Weighted clusters for the spin-1/2 XY model on the triangular kagome lattice, J = (1, 0.5), Δ = 0

Spins 1/2 sit on the infinite triangular kagome lattice (a kagome lattice with a small triangle set into each triangle). Its 2D cell has nine sites (A1 to A3, B1 to B6), and B5(0,−1) is B5 shifted by (0,−1) cells. Each cell's 18 bonds form two symmetry classes:
class 1, J₁ = 1: A1–B1, A1–B3, A1–B5(0,−1), A1–B6(0,−1), A2–B1, A2–B2, A2–B4, A2–B5, A3–B2, A3–B3, A3–B4(−1,0), A3–B6(−1,0) (making a connected net)
class 2, J₂ = 0.5: B1–B2, B1–B3, B2–B3, B4–B5, B4–B6, B5–B6 (making triangles)
H = Σ J (SˣᵢSˣⱼ + SʸᵢSʸⱼ + Δ SᶻᵢSᶻⱼ) counts each bond once, with Δ = 0 and ħ = 1. Bound the ground-state energy per site, e.

Bounds are rounded outwards (lower ones down, upper ones up). Gaps and percentages come from the printed numbers.

Let t₁, t₂ be the means of ⟨SˣSˣ + SʸSʸ⟩ over each class and z₁, z₂ those of ⟨SᶻSᶻ⟩ over each class. Then e = (4/3)t₁ + (1/3)t₂. One bond splits by its total Sᶻ, with levels −0.5, 0.5, 0 in class 1; −0.25, 0.25, 0 in class 2. Term by term, e ≥ −(4/3) × 0.5 − (2/3) × 0.25 > −0.8334.

Any state bounds e from above. These repeat a unit along the given cell vectors, perhaps with commuting or disjoint gates on top, so that interval arithmetic can evaluate them on the infinite lattice.
optimized unit | repeated by | e ≤
nine unentangled spins | (1,0) (0,1) | −0.25 + 10⁻⁶
nine spins with 18 commuting gates exp(−iθSᶻSᶻ), one a bond, in local axes | (1,0) (0,1) | −0.2970
one 14-site and one 13-site cluster | (1,0) (1,−3) | −0.2924
one 15-site and one 12-site cluster joined by five 4-site gates | (1,1) (1,−2) | −0.3034

For Anderson's cluster bound, spread one cell's total couplings, 12 for t₁, 3 for t₂, 0 for z₁ and 0 for z₂, over the matching terms in a cluster, to make an operator W. Averaged over its symmetry copies, ⟨W⟩ = 9e in the ground state, so e ≥ λ/9 for its lowest eigenvalue λ. The weights can be tuned, and other terms added with weights that cancel over equivalent places, since neither changes that average. These are six of 50 clusters tried with tuned weights, each the best trade-off of bound and simplicity in its size range, except II, picked as a weaker contrast:
I, A1 with its four neighbours: A1, B1, B3, B5(0,−1), B6(0,−1)
II, a class-2 triangle with its three neighbours: B1, B2, B3, A1, A2, A3
III, A1 with its four neighbours and two further sites: A1, B1, B3, B5(0,−1), B6(0,−1), B2, B4(0,−1)
IV, B1 with its four neighbours and four further sites: B1, B2, B3, A1, A2, B4, B6(0,−1), B5, B5(0,−1)
V, a class-2 triangle with its three neighbours and six further sites: B1, B2, B3, A1, A2, A3, B4, B5, B4(−1,0), B5(0,−1), B6(−1,0), B6(0,−1)
VI, B1 with its four neighbours and nine further sites: B1, B2, B3, A3, A1, A2, B4, B6(0,−1), B5, B5(0,−1), B6, B4(0,−1), B4(−1,0), B6(−1,0)

The table has certified lower bounds on e, with the number of free weights in brackets. The gap is from a row's best bound to the best trial state's energy, relative to that energy's magnitude, 0.3034.
cluster | sites | bonds by class | equal weights | tuned weights | added pair terms | added four-site terms | gap | seconds
I | 5 | 4+2 | −0.3193 | none free | none free | none free | 5.2% | <0.1
II | 6 | 6+3 | −0.3787 | none free | none free | none free | 25% | <0.1
III | 7 | 4+6 | −0.4363 | −0.3155 (2) | none free | none free | 4.0% | 0.3
IV | 9 | 8+5 | −0.3361 | −0.3128 (10) | −0.3123 (16) | not run | 2.9% | 0.5
V | 12 | 12+6 | −0.3133 | −0.3112 (4) | none free | not run | 2.6% | 0.8
VI | 14 | 12+10 | −0.3825 | −0.3103 (20) | −0.3099 (64) | not run | 2.1% | 58
On VI, tuned weights close 91% of the gap from −0.3825 and added pair terms 0.51%. The 5 sites of I beat the 6 of II by 0.0594.

Number the sites of V from 1 to 12. Each row's terms share its weight evenly.
for | terms | equal weight | mean in a ground state of that W | tuned weight
t₁ | 1–4, 1–5, 2–5, 2–6, 3–4, 3–6 | 6 | −0.271 | 7.45
t₁ | 4–10, 4–12, 5–7, 5–8, 6–9, 6–11 | 6 | −0.307 | 4.55
t₂ | 1–2, 1–3, 2–3 | 1.5 | 0.194 | 1.61
t₂ | 7–8, 9–11, 10–12 | 1.5 | 0.238 | 1.39
z₁ | 1–4, 1–5, 2–5, 2–6, 3–4, 3–6 | 0 | −0.052 | −0.92
z₁ | 4–10, 4–12, 5–7, 5–8, 6–9, 6–11 | 0 | −0.074 | 0.92
z₂ | 1–2, 1–3, 2–3 | 0 | 0.016 | −0.24
z₂ | 7–8, 9–11, 10–12 | 0 | 0.012 | 0.24
Equal weights let t₁ be −0.307 on 4–10 but −0.271 on the equivalent 1–4. Tuning gives these two terms the weights 0.76 and 1.2, and both means become −0.285 in a mixture of the tuned W's lowest states. For total Sᶻ = 0, 1, 2, 3, 4, W's lowest levels are −2.8006, −2.7827, −2.7243, −2.6057, −1.9995, and no other sector goes below the least of them. With these rounded weights, interval Cholesky factorization proves W ≥ −2.8006, so e ≥ −0.3112.

The best lower bound is the table's entry for VI with added pair terms, whose certificate isn't printed. So −0.3099 ≤ e ≤ −0.3034, which is 0.0534 to 0.0599 below the unentangled state's −0.25. Diagonalizing 9 sites with periods (1,0) (0,1) gives an uncertified −0.3126, which the lower bound rules out for the infinite lattice.
uncertified mean | optimum of cluster VI | best trial state | difference × coefficient in e
t₁ | −0.2828 | −0.2763 | 0.0087
t₂ | 0.2016 | 0.1947 | −0.0023
z₁ | −0.0639 | −0.0640 | 0.0000
z₂ | 0.0149 | 0.0248 | 0.0000
The last column adds up to 0.0064, which differs from cluster VI's gap of 0.0065 owing to rounding.

Retuning cluster V, without added terms, at other values of Δ gives these bounds, beside its uncertified means:
Δ | e ≥ | t₁ | t₂ | z₁ | z₂
−0.6 | −0.2750 | −0.27 | 0.18 | −0.04 | 0.05
−0.4 | −0.2841 | −0.28 | 0.19 | −0.05 | 0.04
−0.2 | −0.2964 | −0.28 | 0.20 | −0.06 | 0.03
0.2 | −0.3280 | −0.28 | 0.21 | −0.07 | 0.01
0.4 | −0.3465 | −0.28 | 0.21 | −0.07 | 0.002
0.8 | −0.3880 | −0.28 | 0.21 | −0.08 | −0.01
Used as a trial state at another Δ, the original ground state has energy e + ((4/3)z₁ + (1/3)z₂)(Δ), which can't be below that row's bound. Since e ≤ −0.3034, Δ = 0.8 gives (4/3)z₁ + (1/3)z₂ ≥ (−0.3880 + 0.3034)/0.8 ≥ −0.106 and Δ = −0.4 gives (4/3)z₁ + (1/3)z₂ ≤ (−0.2841 + 0.3034)/(−0.4) ≤ −0.048.